The order of the low levels of LiH₃⁴⁺ (triangle with a long tail, R = 1.5 bohr)

Two electrons move in the continuum around fixed nuclei: H(1), H(2) and Li form an equilateral triangle of side R, and H(3) is a distance 2R beyond Li, on the line from the triangle's centre, where R = 1.5. In atomic units Ĥ = h₁ + h₂ + 1/r₁₂, with h = −∇²/2 − 1/r_H(1) − 1/r_H(2) − 3/r_Li − 1/r_H(3). Energies omit the nuclear repulsion, 1/1.5 + 2·3/1.5 + 3/3 + 2·1/4.364 ≈ 6.125. The point group is C2v, with H(1) at (0, 0.75, −1.37), H(2) at (0, −0.75, −1.37), Li at (0, 0, −0.07) and H(3) at (0, 0, 2.93). Levels are numbered 1¹A₁, 2¹A₁, … in each sector. How much of their order can be proved?

Bounds are rounded outwards (lower ones down, upper ones up). Gaps come from the printed numbers.

The states of h below −0.84 are counted by the eigenvalues above 1 of its Birman–Schwinger kernel. Expanding that in 2024 Sturmians, with a bound on the rest, shows that eigenvalue number 31 is at most 0.986, so there are only 30: 13×a₁ + 7×b₂ + 7×b₁ + 3×a₂. Gaussian orbitals |i⟩ approximate those, and 5×a₁ + 2×b₂ + 2×b₁ + a₂ more allow for correlation. Bounds on their residuals prove h ≥ Σ eᵢ|i⟩⟨i| − 0.84(1 − P), where P projects on all 40. These are the main ones used below, with their radius about the centre of charge, their mean inverse distance from each kind of centre (which shows where they sit) and their e:

orbital | √⟨r²⟩ | ⟨1/r_H(1)⟩ | ⟨1/r_Li⟩ | ⟨1/r_H(3)⟩ | e
1a₁ | 0.592 | 0.68 | 2.98 | 0.33 | −6.189
2a₁ | 1.60 | 1.10 | 0.91 | 0.25 | −3.283
1b₂ | 1.58 | 0.85 | 0.82 | 0.27 | −2.775
1b₁ | 1.54 | 0.60 | 0.86 | 0.30 | −2.534
3a₁ | 1.9 | 0.41 | 0.80 | 0.52 | −2.395
4a₁ | 2.7 | 0.38 | 0.49 | 0.81 | −1.866
2b₂ | 2.1 | 0.67 | 0.62 | 0.31 | −1.847
5a₁ | 2.7 | 0.57 | 0.59 | 0.35 | −1.691
2b₁ | 2.4 | 0.49 | 0.51 | 0.32 | −1.636

Without repulsion a configuration has its bare energy, the sum of its e. A state with an electron outside P is only known to lie above −6.189 − 0.84 = −7.029, a ceiling on every bound from these orbitals. Bazley's projection restores part of the repulsion: by Cauchy–Schwarz, 1/r₁₂ is at least the operator that is (Q r₁₂ Q)⁻¹ on a set Q of configurations and 0 elsewhere, so that replacement lowers every level. Here Q holds all 1600 products, and the true Ĥ in the same space gives upper bounds (39 s). Each gap is relative to the level's distance below the one-electron ion at −6.181.

level | leading configuration (uncertified) | its bare energy | lower | upper | gap
1¹A₁ | (1a₁)² 96% | −6.189 − 6.189 = −12.378 | −10.806 | −10.648 | 3.5%
1³A₁ | 1a₁ 2a₁ 98% | −6.189 − 3.283 = −9.472 | −8.782 | −8.759 | 0.89%
2¹A₁ | 1a₁ 2a₁ 94% | −6.189 − 3.283 = −9.472 | −8.662 | −8.603 | 2.4%
1³B₂ | 1a₁ 1b₂ 97% | −6.189 − 2.775 = −8.964 | −8.273 | −8.251 | 1.1%
1¹B₂ | 1a₁ 1b₂ 94% | −6.189 − 2.775 = −8.964 | −8.213 | −8.178 | 1.8%
1³B₁ | 1a₁ 1b₁ 96% | −6.189 − 2.534 = −8.723 | −8.020 | −8.000 | 1.1%
2³A₁ | 1a₁ 3a₁ 91% | −6.189 − 2.395 = −8.584 | −8.016 | −7.998 | 0.99%
3¹A₁ | 1a₁ 3a₁ 80% | −6.189 − 2.395 = −8.584 | −7.967 | −7.934 | 1.9%
1¹B₁ | 1a₁ 1b₁ 92% | −6.189 − 2.534 = −8.723 | −7.954 | −7.921 | 1.9%
3³A₁ | 1a₁ 4a₁ 90% | −6.189 − 1.866 = −8.055 | −7.623 | −7.602 | 1.5%
4¹A₁ | 1a₁ 4a₁ 82% | −6.189 − 1.866 = −8.055 | −7.598 | −7.566 | 2.3%
2³B₂ | 1a₁ 2b₂ 92% | −6.189 − 1.847 = −8.036 | −7.505 | −7.475 | 2.3%
2¹B₂ | 1a₁ 2b₂ 87% | −6.189 − 1.847 = −8.036 | −7.494 | −7.459 | 2.7%
4³A₁ | 1a₁ 5a₁ 84% | −6.189 − 1.691 = −7.880 | −7.405 | −7.379 | 2.2%
5¹A₁ | 1a₁ 5a₁ 76% | −6.189 − 1.691 = −7.880 | −7.371 | −7.329 | 3.7%
2³B₁ | 1a₁ 2b₁ 92% | −6.189 − 1.636 = −7.825 | −7.369 | −7.349 | 1.7%
2¹B₁ | 1a₁ 2b₁ 90% | −6.189 − 1.636 = −7.825 | −7.365 | −7.344 | 1.8%

The same calculation puts every other level at −7.283 or above, so exactly 9·1 + 8·3 = 33 states lie lower, counting each level's spin and spatial degeneracy. The proved order is 1¹A₁ < 1³A₁ < 2¹A₁ < 1³B₂ < 1¹B₂ < {1³B₁, 2³A₁} < {3¹A₁, 1¹B₁} < 3³A₁ < 4¹A₁ < {2³B₂, 2¹B₂} < 4³A₁ < {5¹A₁, 2³B₁, 2¹B₁}, with overlapping enclosures in braces. Repulsion puts 2³A₁ below 1¹B₁, although 1a₁ 3a₁ starts 0.139 above 1a₁ 1b₁.

Separate Temple–Lehmann bounds with correlated Gaussians narrow 1¹A₁ to [−10.66021893, −10.66021268], 1³A₁ to [−8.7611557, −8.7610663] and 1³B₂ to [−8.253409, −8.253274].

Where one configuration makes up at least half of both a triplet and a singlet of the same symmetry, the best of these enclosures test Hund's rule. The means are those of the pure configuration in each spin:

configuration | levels | ⟨r₁₂⟩ | ⟨1/r₁₂⟩ | singlet − triplet | lower level
1a₁ 2a₁ | 1³A₁, 2¹A₁ | 1.58, 1.47 | 0.729, 0.911 | [0.0990663, 0.1581557] | triplet
1a₁ 1b₂ | 1³B₂, 1¹B₂ | 1.58, 1.48 | 0.741, 0.863 | [0.040274, 0.075409] | triplet
1a₁ 1b₁ | 1³B₁, 1¹B₁ | 1.56, 1.44 | 0.763, 0.902 | [0.046, 0.099] | triplet
1a₁ 3a₁ | 2³A₁, 3¹A₁ | 1.89, 1.84 | 0.633, 0.764 | [0.031, 0.082] | triplet
1a₁ 4a₁ | 3³A₁, 4¹A₁ | 2.61, 2.60 | 0.451, 0.477 | [0.004, 0.057] | triplet
1a₁ 2b₂ | 2³B₂, 2¹B₂ | 2.01, 1.98 | 0.589, 0.628 | [−0.019, 0.046] | undecided
1a₁ 5a₁ | 4³A₁, 5¹A₁ | 2.48, 2.44 | 0.525, 0.600 | [0.008, 0.076] | triplet
1a₁ 2b₁ | 2³B₁, 2¹B₁ | 2.31, 2.31 | 0.504, 0.517 | [−0.016, 0.025] | undecided